Branching on symmetry in a 2-RDM bound: 6 electrons in 5 orbitals of thioacetaldehyde with its C2–H7 bond stretched to 2.20 Å

Thioacetaldehyde (C₂H₄S, SMILES CC=S, with its heavy atoms numbered from the left), with its C2–H7 bond stretched from 1.09 to 2.20 Å. Its heavy atoms lie in the xy plane. Bond lengths in Å: C2–S 1.61. We keep 6 electrons in 5 atom-centred combinations of RHF/cc-pVDZ orbitals, and freeze the other 26. They are 1 = sp(C2→H7), 2 = s(H7), 3 = pz(C2), 4 = pz(S), 5 = p(S).

H = Σ h_pq E_pq + ½ Σ (pq|rs)(E_pq E_rs − δ_qr E_ps), where E_pq = a_p†a_q + b_p†b_q, and a and b annihilate up and down electrons. Our bounds are for this finite model, defined by these rounded integrals, with h_pq = h_qp, (pq|rs) = (qp|rs) = (rs|pq) and all others zero. All energies are in millihartree.
h11 = −1998, h22 = −1454, h33 = −1926, h44 = −1967, h55 = −1972, h12 = −65, h15 = −102, h25 = 3, h34 = −119
(11|11) = 635, (11|22) = 287, (11|33) = 547, (11|44) = 272, (11|55) = 271, (22|22) = 603, (22|33) = 236, (22|44) = 162, (22|55) = 164, (33|33) = 613, (33|44) = 291, (33|55) = 278, (44|44) = 478, (44|55) = 424, (55|55) = 476
(12|12) = 8, (13|13) = 39, (14|14) = 2, (15|15) = 5, (23|23) = 1, (25|25) = 1, (34|34) = 6, (35|35) = 1, (45|45) = 27
(11|12) = −18, (11|15) = −7, (11|25) = 1, (11|34) = −11, (22|12) = −8, (22|15) = −5, (22|25) = 11, (22|34) = −1, (33|12) = −22, (33|15) = 1, (33|25) = 1, (33|34) = −9, (44|12) = −5, (44|15) = 7, (44|25) = 1, (44|34) = 2, (55|12) = −4, (55|15) = 7, (55|25) = 2, (55|34) = 1
(12|15) = −1, (12|25) = −1, (12|34) = 1, (13|14) = −3, (13|23) = −1, (13|35) = −1, (13|45) = 3, (14|35) = 1, (14|45) = 1, (15|34) = 3

We want a narrow window on the energy E of the lowest singlet. Does symmetry help more than further positivity conditions? The variational 2-RDM (two-electron reduced density matrix) lower bound, or bootstrap, is a semidefinite program. Its unknowns are the one- and two-body moments (expectation values), and it minimizes ⟨H⟩ under conditions that the true state meets. The moments that it finds, the minimizer, need not be those of any state. They can be taken real, and averaged over spin rotations and the changes of orbitals' signs that leave H unchanged. We start with the sum rules ⟨N⟩ = 6, ⟨E_pq N⟩ = 6⟨E_pq⟩ and ⟨S²⟩ = 0, and with ⟨O†O⟩ ≥ 0 for every O that removes two electrons (the P condition), adds two (Q) or moves one (G). Our plan from the start is to branch on a symmetry. In the first step we compare that with some cheap conditions, and then we set a target for the gap. At each later step we try further conditions, going on to larger ones, up to a limit, if none gains much. We shortlist them by their results, and from that list keep the cheapest that meets the target, or else the cheapest that gains at least half as much as the best.

For orbital 1, say, α1 = a1†a1, β1 = b1†b1, α1′ = 1 − α1, n1 = E11, m1 = 2 − n1, q1 = n1 − 1, S1 is its spin, and s1 projects on single occupation. A configuration lists the number of electrons in each orbital. The upper bound comes from a trial state, here the lowest singlet eigenvector, at −7121.134. Its main configurations, with their weights rounded down, are 11112 41.7%, 11022 18.9%, 02112 7.7%, 21021 6.9%, 21111 4.4%, 11202 4.2%. Numbers are computed in floating point unless they are called proved. Proved bounds are rounded outwards. Unproved energies and gains can be off by 1 in their last digit, as we round them so that they add up. Working uses the printed numbers, an expectation value given without working uses the unrounded moments, and a 0 may be a small number rounded.

Step 1. P, Q and G give −7123.999, which leaves a gap of 2.865. We show a few of the moments, rounded, in units of 10⁻⁴. We mostly pick ones that differ a lot from the trial state's, or that a test below depends on.
moment | meaning | trial state | minimizer
q3 | excess electrons in pz(C2) | −2683 | −2619
s3 | pz(C2) singly occupied | 6066 | 6149
S1·S3 | spin correlation of sp(C2→H7) and pz(C2) | 302 | 467
S2·S3 | spin correlation of s(H7) and pz(C2) | −316 | −490
S2·S4 | spin correlation of s(H7) and pz(S) | 287 | 451
E31² | a pair from sp(C2→H7) to pz(C2) | −138 | −218
E45² | a pair from p(S) to pz(S) | −46 | −79
Against the trial state, the minimizer changes the terms of H that move no electrons by −5.30. Among the others, it saves most on moving a pair from sp(C2→H7) to pz(C2) (−0.31).

To find the numbered tests, we scan thousands of simple inequalities at the minimizer, and pick a few that it breaks, favouring short ones with a large estimated gain.

(1) X = q3 + q4, the electrons in pz(C2) and pz(S) less 2, takes integer values, so X² ≥ X.
⟨X⟩ = ⟨q3 + q4⟩ = −2619 + 2680 = 61
⟨X²⟩ = ⟨2 − s3 − s4 + 2 q3q4⟩ = 20000 − 6149 − 6107 + 2(−3859) = 26
⟨½X(X − 1)⟩ = ½(26) − ½(61) = −17.5, which is impossible. The trial state gives 5.5.

Erdahl's T1 condition is ⟨O†O + OO†⟩ ≥ 0 for any sum O of products of three annihilators. The three-body terms cancel. T2 is like T1, but for products of a creator followed by two annihilators. T2′ extends T2 by letting each of its two squares add its own single annihilators, on any of the same orbitals, to O. Braces limit O to some orbitals. Three sets in braces give the orbitals for each of O's three factors. Doublet or quartet limits O to that spin. We can ask that a few orbitals have a positive reduced density matrix, with only the electron numbers and spins that the other orbitals can complete. Its higher moments are new unknowns, shared with any other condition on those orbitals.
A condition's cost is its number of Lagrange multipliers: one for an equation or inequality, and r(r + 1)/2 for each spin block with r rows, which makes 1000 for P, Q and G. Its least eigenvalue is that of its matrix at the current minimizer, in the moments' units, with a row for each distinct product of operators. Its gain is the rise in the bound when we add it and solve again. A density matrix has a row for each allowed state. Higher moments are chosen to make the least eigenvalue as large as possible, even where kept conditions share them.
To search for good orbitals for a type of condition, we estimate the gains of many choices, solve with up to three of the most promising, and list the best. Other candidates may just take the orbitals of a numbered test. In all we solve with 10 conditions, and list 6.
condition | cost | least eigenvalue | gain
(1) for every choice of orbitals | 10 | – | 0.162
density matrix of {3,4} | 15 | −4.3 | 0.180
quartet T2 on {1,3,4} | 45 | −29 | 0.333
quartet T1 | 55 | 0 | 0.000
T2′ on {1,2}†{3}{3,4} | 108 | −49 | 0.459
T1 on {2,3}{1,2,3}{1,3,4} | 146 | −41 | 0.441

Now consider symmetry. Every term of H changes the number of electrons in {3,4} by an even amount, so an eigenstate can be taken to have a definite parity there, which is that of the number of singly occupied orbitals.
{3,4} is even in the trial state, which requires −s3 + s4 = 0. The minimizer has ⟨−s3 + s4⟩ = −6149 + 6107 = −42, which shows that it mixes in the other parity.

We can add the density matrix of such a set with both parities, or branch: solve once with only its even states and once with only its odd ones, and take the lower of the two bounds.
orbitals | both parities | even | odd | gain
{3,4} | −7123.819 | −7123.446 | −6993.575 | 0.553
As planned, we branch on {3,4}, which gains more than the best of the conditions above, though we put a low cap on their cost. The density matrix with both parities already gives 0.180 of that gain. Adding all of T1 instead would gain 1.842 at a cost of 875. The odd branch is already above the trial state, so only the even one needs more work, and its gap is 2.312. We set a target of 0.5. From now on, a density matrix keeps only the states that can occur in that branch.

Step 2.
moment | meaning | trial state | minimizer
q1q3 | excess electrons in sp(C2→H7) times excess electrons in pz(C2) | −838 | −927
q1q4 | excess electrons in sp(C2→H7) times excess electrons in pz(S) | 828 | 916
S1·S3 | spin correlation of sp(C2→H7) and pz(C2) | 302 | 378
S2·S4 | spin correlation of s(H7) and pz(S) | 287 | 348
E31² | a pair from sp(C2→H7) to pz(C2) | −138 | −243

The negative eigenvalues of the whole T1 matrix, over spin orbitals, add up to −613 in those units, with most weight on products of the orbitals 134 (14%), 123 (11%), 124 (9%) and 234 (7%). Those of T2 add up to −3368, led by 4†12 (5%), 2†34 (5%), 3†12 (4%) and 1†12 (4%).

(2) This tests the spins and occupations of sp(C2→H7), pz(C2) and pz(S) with the T1 operators u = b1a3a4 and v = a1b3a4, writing (u,v) for ⟨u†v + vu†⟩.
(u,u) = ⟨β1α3α4 + β1′α3′α4′⟩ = ⟨¼ + ¼ q1q3 + ¼ q1q4 + ¼ q3q4 − ⅓ S1·S3 − ⅓ S1·S4 + ⅓ S3·S4⟩ = 2500 + ¼(−927) + ¼(916) + ¼(−3860) − ⅓(378) − ⅓(−370) + ⅓(−4580) ≈ 2.9
(v,v) = ⟨α1β3α4 + α1′β3′α4′⟩ = ⟨¼ + ¼ q1q3 + ¼ q1q4 + ¼ q3q4 − ⅓ S1·S3 + ⅓ S1·S4 − ⅓ S3·S4⟩ = 2500 + ¼(−927) + ¼(916) + ¼(−3860) − ⅓(378) + ⅓(−370) − ⅓(−4580) ≈ 2810
(u,v) = ⟨−a1†b3†b1a3⟩ = ⟨⅔ S1·S3⟩ = ⅔(378) = 252
For O = 12u − v, (O,O) = 144(2.9) + 2810 − 24(252) ≈ −2820, which is impossible. The trial state gives 933. Mixing in 2820/3753 ≈ 75% of the trial state would repair it, so alone it can close at most that much of the gap.

(3) This tests the spins and occupations of sp(C2→H7), pz(C2) and pz(S) with the T2 operators u = E13a4, v = E14a3 and w = E31a4.
(u,u) = ⟨½ − ½ q1q3 − ½ q1q4 + ½ q3q4 − 2 S1·S3⟩ = 5000 − ½(−927) − ½(916) + ½(−3860) − 2(378) = 2319.5
(v,v) = ⟨½ − ½ q1q3 − ½ q1q4 + ½ q3q4 − 2 S1·S4⟩ = 5000 − ½(−927) − ½(916) + ½(−3860) − 2(−370) = 3815.5
(w,w) = ⟨½ − ½ q1q3 + ½ q1q4 − ½ q3q4 − 2 S1·S3⟩ = 5000 − ½(−927) + ½(916) − ½(−3860) − 2(378) = 7095.5
(u,v) = ⟨−¼ + ¼ q1q3 + ¼ q1q4 − ¼ q3q4 + S1·S3 + S1·S4 − S3·S4⟩ = −2500 + ¼(−927) + ¼(916) − ¼(−3860) + 378 + (−370) − (−4580) ≈ 3050
(u,w) = ⟨E31²⟩ = −243
(v,w) = ⟨−½ E31²⟩ = −½(−243) = 121.5
For O = 15u − 12v + w, (O,O) = 225(2319.5) + 144(3815.5) + 7095.5 − 360(3050) + 30(−243) − 24(121.5) = −29791, which is impossible. The trial state gives 15737. So alone it can close at most 29791/45528 ≈ 65% of the gap.

We solve with 16 conditions, and list 9.
condition | cost | least eigenvalue | gain
(3) alone | 1 | – | 0.163
(2) alone | 1 | – | 0.166
(2) with any coefficients | 3 | −19 | 0.166
quartet T2 on {2,3,4} | 45 | −12 | 0.157
T2 on {1,3}†{4}{1,3} | 46 | −30 | 0.196
T2′ on {1,2} | 81 | 3.6 | 0.000
T2′ on {1,2}†{3}{3,4} | 108 | −35 | 0.235
quartet T2 on {1,2,3,4,5}†{1,4}{3,4} | 120 | −30 | 0.453
T1 on {1,4}{1,2,4}{2,3,4} | 146 | −44 | 0.368
We keep T2′ on {1,2}†{3}{3,4}, and the gap falls to 2.077.

Step 3.
moment | meaning | trial state | minimizer
s2 | s(H7) singly occupied | 7660 | 7684
q2q3 | excess electrons in s(H7) times excess electrons in pz(C2) | −102 | −22
q2q4 | excess electrons in s(H7) times excess electrons in pz(S) | 101 | 31
E31² | a pair from sp(C2→H7) to pz(C2) | −138 | −282
E21m1 | an electron from sp(C2→H7) to s(H7), times holes in sp(C2→H7) | 3722 | 3687

The negative eigenvalues of T1 add up to −386, led by 122 (11%), 134 (8%), 123 (8%) and 124 (7%). Those of T2 add up to −2237, led by 4†12 (5%), 2†34 (5%), 1†34 (4%) and 3†12 (4%).

(4) This tests the amplitude for moving an electron from sp(C2→H7) to s(H7) with the T1 operators u = a1a2b2, v = a1b1a2, w = a1a2b5 and x = a1b2a5.
(u,u) = ⟨α1α2β2 + α1′α2′β2′⟩ = ⟨½ − ½ s2 + ½ q1q2⟩ = 293
(v,v) = ⟨α1β1α2 + α1′β1′α2′⟩ = ⟨½ − ½ s1 + ½ q1q2⟩ = 605
(w,w) = ⟨α1α2β5 + α1′α2′β5′⟩ = ⟨¼ + ¼ q1 + ¼ q2 + ¼ q1q2 − ¼ q1m5 − ¼ q2m5 + ⅓ S1·S2 − ⅓ S1·S5 − ⅓ S2·S5⟩ = 884
(x,x) = ⟨α1β2α5 + α1′β2′α5′⟩ = ⟨¼ + ¼ q1 + ¼ q2 + ¼ q1q2 − ¼ q1m5 − ¼ q2m5 − ⅓ S1·S2 + ⅓ S1·S5 − ⅓ S2·S5⟩ = 3836
(u,v) = ⟨b2†b1 − b2†b1α1 − b2†b1α2⟩ = ⟨−½ E21n2 + ½ E21m1⟩ = −412
(u,w) = ⟨−b2†b5 + b2†b5α1 + b2†b5α2⟩ = ⟨−⅙ E25 + ½ E25n2 + ⅓ E25q1 + ⅙ E15E21⟩ = −107
(u,x) = ⟨a2†a5 − a2†a5α1 − a2†a5β2⟩ = ⟨⅓ E25 − ½ E25n2 − ⅙ E25q1 + ⅙ E15E21⟩ = 1041
(v,w) = ⟨b1†b5 − b1†b5α1 − b1†b5α2⟩ = ⟨⅙ E15 − ½ E15n1 − ⅓ E15q2 − ⅙ E25E12⟩ = −69
(v,x) = ⟨a2†b1†b2a5⟩ = ⟨⅙ E15 + ⅙ E15q2 + ⅓ E25E12⟩ = −1316
(w,x) = ⟨−a2†b5†b2a5⟩ = ⟨⅔ S2·S5⟩ = −595
For O = 15u + 8v + 2w − x, (O,O) = 225(293) + 64(605) + 4(884) + 3836 + 240(−412) + 60(−107) − 30(1041) + 32(−69) − 16(−1316) − 4(−595) = −3285, which is impossible. The trial state gives 1033. So alone it can close at most 3285/4318 ≈ 76% of the gap.

We solve with 22 conditions, and list 11.
condition | cost | least eigenvalue | gain
(4) alone | 1 | – | 0.053
T1 on {1}{1,2}{2,5} | 16 | −12 | 0.068
T1 on {4}{1,2}{3,4} | 24 | −14 | 0.099
quartet T2 on {1,2,5} | 45 | −7.5 | 0.021
quartet T2 on {1,2,3,5}†{1,4}{3,4} | 78 | −12 | 0.195
T2′ on {3,4}†{1}{3,4} | 115 | −7.8 | 0.028
quartet T2 on {1,2,3,4,5}†{1,4}{3,4} | 120 | −17 | 0.218
density matrices of {1,2,3}, {1,2,4} and {1,2,5} | 203 | −6.0 | 0.732
T1 on {1,2,3,5} | 220 | −16 | 0.160
quartet T2 on {1,2,3,4} | 300 | −31 | 0.260
T2′ on {2,4,5}†{4}{1,3,4} | 346 | −14 | 0.072
We keep the density matrices of {1,2,3}, {1,2,4} and {1,2,5}, and the gap falls to 1.345.

Step 4.
moment | meaning | trial state | minimizer
q2q3 | excess electrons in s(H7) times excess electrons in pz(C2) | −102 | −60
S1·S3 | spin correlation of sp(C2→H7) and pz(C2) | 302 | 326
S1·S4 | spin correlation of sp(C2→H7) and pz(S) | −332 | −357
E15 | an electron from p(S) to sp(C2→H7) | 3782 | 3800
E31² | a pair from sp(C2→H7) to pz(C2) | −138 | −203
Against the trial state, the minimizer changes the terms of H that move no electrons by −2.37. Among the others, it saves most on moving an electron from p(S) to sp(C2→H7) (−0.32), then a pair from sp(C2→H7) to pz(C2) (−0.25).

The negative eigenvalues of T1 add up to −199, led by 134 (9%), 234 (9%), 114 (9%) and 113 (8%). Those of T2 add up to −1347, led by 1†34 (5%), 2†13 (4%), 1†23 (4%) and 1†24 (4%).

We solve with 15 conditions, and list 7.
condition | cost | least eigenvalue | gain
T1 on {4}{3,4}{1,2,5} | 51 | −7.2 | 0.042
T2′ on {1,2} | 81 | 14 | 0.000
quartet T2 on {1,2,3,4,5}†{1,4}{3,4} | 120 | −12 | 0.096
quartet T2 on {1,2,3,4} | 300 | −14 | 0.099
T2′ on {1,3,4} | 606 | −14 | 0.031
all of T1 | 875 | −26 | 0.552
T2′ on {1,3,4,5}†{1,4}{1,3,4} | 898 | −19 | 0.235
We keep all of T1, and the gap falls to 0.793.

Step 5.
moment | meaning | trial state | minimizer
q2q3 | excess electrons in s(H7) times excess electrons in pz(C2) | −102 | −62
q2q4 | excess electrons in s(H7) times excess electrons in pz(S) | 101 | 61
S2·S3 | spin correlation of s(H7) and pz(C2) | −316 | −301
E15 | an electron from p(S) to sp(C2→H7) | 3782 | 3797
E31² | a pair from sp(C2→H7) to pz(C2) | −138 | −159

The negative eigenvalues of T2 add up to −237, led by 3†34 (6%), 4†34 (5%), 4†35 (5%) and 1†12 (4%).

We solve with 15 conditions, and list 9.
condition | cost | least eigenvalue | gain
density matrices of {1,3,4}, {1,3,5}, {1,4,5} and {2,3,4} | 220 | −0.79 | 0.218
quartet T2 on {1,3,4,5} | 300 | −1.6 | 0.012
quartet T2 on {1,2,3,4}†{1,4,5}{3,4,5} | 300 | −2.0 | 0.014
T2′ on {1,2,3} | 606 | 4.0 | 0.000
quartet T2 on {1,2,3,4}†{1,3,4,5}{2,3,4,5} | 820 | −3.2 | 0.068
T2′ on {1,3,4,5}†{1,4}{1,3,4} | 898 | −5.7 | 0.051
quartet T2 | 1275 | −4.1 | 0.107
T2′ on {1,2,3,4,5}†{3,4}{1,3,5} | 2470 | −7.9 | 0.240
all of T2′ | 10455 | −28 | 0.743
We keep all of T2′, and the gap falls to 0.050.

That meets the target. Without branching, the same additions and the density matrix of {3,4} with both parities would leave 0.062. For comparison, the even branch would leave 0.968 with all of T1 at a cost of 875, or 0.066 with all of T2′ at a cost of 10455.

For the conditions that we kept, the Lagrange multipliers write H as a constant plus terms with nonnegative expectation values (a sum-of-squares certificate, too long to print). Rounding them and the trial state, checking in exact arithmetic and rounding the result outwards proves that the odd branch is at least −6993.575, and that −7121.184 ≤ E ≤ −7121.133.
Evaluating the certificate in the trial state shows where the remaining gap is, rounded so as to add up: 0.003 in Q, 0.004 in the density matrices of {1,2,3}, {1,2,4} and {1,2,5}, 0.001 in all of T1 and 0.042 in all of T2′. The other conditions have under 0.001 each.